Barta's bound for the XXZ model on a triangulated polyhedron with 16 vertices

For 16 spins 1/2, H = Σ (−SᵢˣSⱼˣ − SᵢʸSⱼʸ + SᵢᶻSⱼᶻ) over 42 bonds: the path 1–2–…–16, 1–4, 1–6, 1–7, 2–4, 2–6, 3–5, 3–6, 4–7, 4–8, 5–8, 5–10, 5–11, 6–10, 7–9, 7–10, 8–11, 8–15, 9–12, 9–13, 9–15, 10–12, 11–15, 11–16, 12–14, 12–16, 13–15, 14–16. Bound the lowest energy E with total Sᶻ = 0, and the step from E to the lowest energy with Sᶻ = 1.

Bounds are rounded outwards (lower ones down, upper ones up) unless marked “about”. Errors and the step's range come from the printed bounds.

Every exchange element is −1/2, though the graph has odd loops, so E ≥ min Hψ/ψ for any ψ > 0 on the 12,870 configurations with 8 spins down. If a counts antiparallel bonds, ψ = 1 has Hψ/ψ = 10.5 − a. As a is at most 28 and averages 42×2×8×8/(16×15) = 112/5, −17.5 ≤ E ≤ −11.900.

Take ψ = tᵃ with t = 1.17. Exchanging an antiparallel bond's spins adds −½t^(the change in a) to the diagonal energy. The worst configuration at each a:
a | configurations | down spins of the worst | Hψ/ψ
28 | 328 | {1,3,6,8,9,11,12,14} | −3.5 − ½(6 + 22t⁻²) ≥ −14.536
26 | 1824 | {1,2,3,8,9,11,12,14} | −2.5 − ½(2t² + 13 + 11t⁻²) ≥ −14.387
24 | 3566 | {1,2,3,8,9,11,12,15} | −1.5 − ½(8t² + 12 + 4t⁻²) ≥ −14.437
22 | 3400 | {2,4,7,8,9,10,12,14} | −0.5 − ½(2t⁴ + 12t² + 6 + 2t⁻²) ≥ −14.318
20 | 2436 | {1,3,6,7,9,10,12,14} | 0.5 − ½(2t⁶ + 6t⁴ + 4t² + 6 + 2t⁻²) ≥ −14.156
18 | 936 | {1,3,6,7,9,10,12,13} | 1.5 − ½(4t⁶ + 6t⁴ + 4t² + 3 + t⁻²) ≥ −13.856
16 | 244 | {1,2,6,7,9,10,12,13} | 2.5 − ½(6t⁶ + 6t⁴ + 4t²) ≥ −13.555
14 | 104 | {3…10} | 3.5 − ½(3t⁶ + 6t⁴ + 5t²) ≥ −9.392
12 | 28 | {1,3…8,10} | 4.5 − ½(4t⁶ + 6t² + 2) ≥ −5.738
8 | 4 | {1…8} | 6.5 − ½(4t⁶ + 4t⁴) ≥ −2.379
So E ≥ −14.536. Raising t worsens the row a = 24, and lowering it a = 28. Numerically, those values of a hold 31% and 15% of the true state's weight.

For comparison, H is half the sum of the stars of 4 and 6 bonds around every site, with the minima −(4 + 2)/4 and −(6 + 2)/4, so E ≥ ½(−6×1.5 − 10×2) = −14.5.

The eigenvector certifies −13.42979 ≤ E ≤ −13.42978. Barta's and Rayleigh's bounds, each optimized, with parameters counted after symmetry and errors relative to that upper end:
  tᵃ (1 parameter): −14.470 (7.7%) and −13.255 (1.3%)
  a factor per bond (8 parameters): −14.195 (5.7%) and −13.309 (0.90%)
  + pairs at distance 2 (20 parameters, 0.3 s): −13.820 (2.9%) and −13.4245 (0.039%)
  + all pairs (25 parameters, 0.2 s): −13.815 (2.9%) and −13.4246 (0.039%)
Rayleigh's best t is about 1.219, and at its unrounded value Barta's bound is about −17.0.

With 7 spins down, such functions give [−13.414, −13.0496]. So by them alone the step lies between −13.414 + 13.4246 = 0.0106 and −13.0496 + 13.815 = 0.7654. That sector's eigenvector certifies [−13.05358, −13.05357], and the two eigenvectors narrow the difference to [0.3762, 0.37622].